Frustrating spins 1 on a butterfly with four outer sites

All 8 sites have spin s = 1. H = Σ J Sᵢ·Sⱼ over 13 bonds:
J = 1 on 1–3, 1–4, 2–3, 2–4, 3–5, 3–7, 4–6, 4–8
J = −1 on 1–2
J = x on 1–5, 1–6, 2–7, 2–8
As x rises from 0, bound the first point x* at which the ground state's total spin changes.

Bounds are rounded outwards (lower ones down, upper ones up), and the intercepts and slopes of the states' lines are rounded up. Percentages come from the printed bounds.

Write H = A + xB. For x ≤ 0, Lieb–Mattis applies to the sublattices {1,2,5,6,7,8} and {3,4}, of spins 6×1 = 6 and 2×1 = 2, so S = 4. Let E be the lowest energy with S = 4, and F that of the other 8 sectors. Certified diagonalization (<0.1 s) gives, at x = 0:
S | multiplets | energy ≥ | slope ⟨B⟩ ≤
0 | 91 | −8.331 | −0.686
1 | 232 | −9.108 | 0.588
2 | 280 | −9.763 | 1.700
3 | 238 | −10.354 | 2.778
4 | 154 | −10.899 | 3.845
5 | 76 | −7.452 | 3.816
6 | 28 | −3.377 | 3.794
7 | 7 | 1.438 | 3.834
The one sector left out has energy ≥ 6.999.

Split B into solvable pieces, with S(…) summing spins:
  S₁·S(5,6) ≥ −1×(2 + 1) = −3; likewise S₂·S(7,8)
So B ≥ −2×3 = −6. By Weyl, F ≥ −10.354 − 6x while E's state at x = 0 gives E ≤ −10.898 + 3.845x, so x* ≥ 0.544/9.845 ≥ 0.0552.

E and F are concave, so they lie above their chords and below their states' lines ⟨A⟩ + x⟨B⟩. The spin holds while one of E's lines is under F's chords, and has changed once one of F's lines is under E's chords. A coarse scan first finds the spin changed at x = 1, so start there.
x = 1: E ≥ −7.301 with line −8.489 + 1.189x, and F ≥ −9.78 (S = 1) with line −6.536 − 3.242x.
  −10.898 + 3.845x minus F's chord is −0.544 at 0 and 2.727 at 1, so x* ≥ 1×0.544/3.271 ≥ 0.16.
  −6.536 − 3.242x minus E's chord is 4.363 at 0 and −2.477 at 1, so x* ≤ 1×4.363/6.84 ≤ 0.64.
x = 0.5: E ≥ −8.998 with line −10.868 + 3.742x, and F ≥ −8.987 (S = 3) with line −10.322 + 2.673x.
  [0, 0.5] is safe: at worst, at 0.5, −8.997 < −8.987.
  −10.868 + 3.742x minus F's chord is −0.01 at 0.5 and 2.654 at 1, so x* ≥ 0.5 + 0.5×0.01/2.664 ≥ 0.501.
  −10.322 + 2.673x minus E's chord is 0.0125 at 0.5 and −0.348 at 1, so x* ≤ 0.5 + 0.5×0.0125/0.3605 ≤ 0.518.
x = 0.525: E ≥ −8.9039 with line −10.863 + 3.7319x, and F ≥ −8.9306 (S = 2) with line −9.5828 + 1.2427x.
  −10.863 + 3.7319x minus F's chord is −0.01005 at 0.5 and 0.0268475 at 0.525, so x* ≥ 0.5 + 0.025×0.01005/0.0368975 ≥ 0.5068.
  −10.322 + 2.673x minus E's chord is 0.0125 at 0.5 and −0.014775 at 0.525, so x* ≤ 0.5 + 0.025×0.0125/0.027275 ≤ 0.5115.
x = 0.51: E ≥ −8.96 with line −10.8661 + 3.7377x, and F ≥ −8.9598 (S = 3) with line −10.3209 + 2.6691x.
  [0.5, 0.51] is safe: at worst, at 0.51, −8.95987 < −8.95980.
  −10.8661 + 3.7377x minus F's chord is −0.000073 at 0.51 and 0.0267925 at 0.525, so x* ≥ 0.51 + 0.015×0.000073/0.0268655 ≥ 0.5100.
  −10.3209 + 2.6691x minus E's chord is 0.000341 at 0.51 and −0.0157225 at 0.525, so x* ≤ 0.51 + 0.015×0.000341/0.0160635 ≤ 0.5104.

So 0.5100 ≤ x* ≤ 0.5104. The width is 0.078% of the lower end, and Weyl's bound reached 11% of that end. To first order in x, S = 3 would cross at (−10.354 + 10.899)/(3.845 − 2.778) ≈ 0.511. Classical spins start to cant near 0.500. Further diagonalization finds a ground state with S = 3 at x = 0.512; S = 1 at x = 1; S = 0 at x = 1.5, 2, 3, 5 and 10.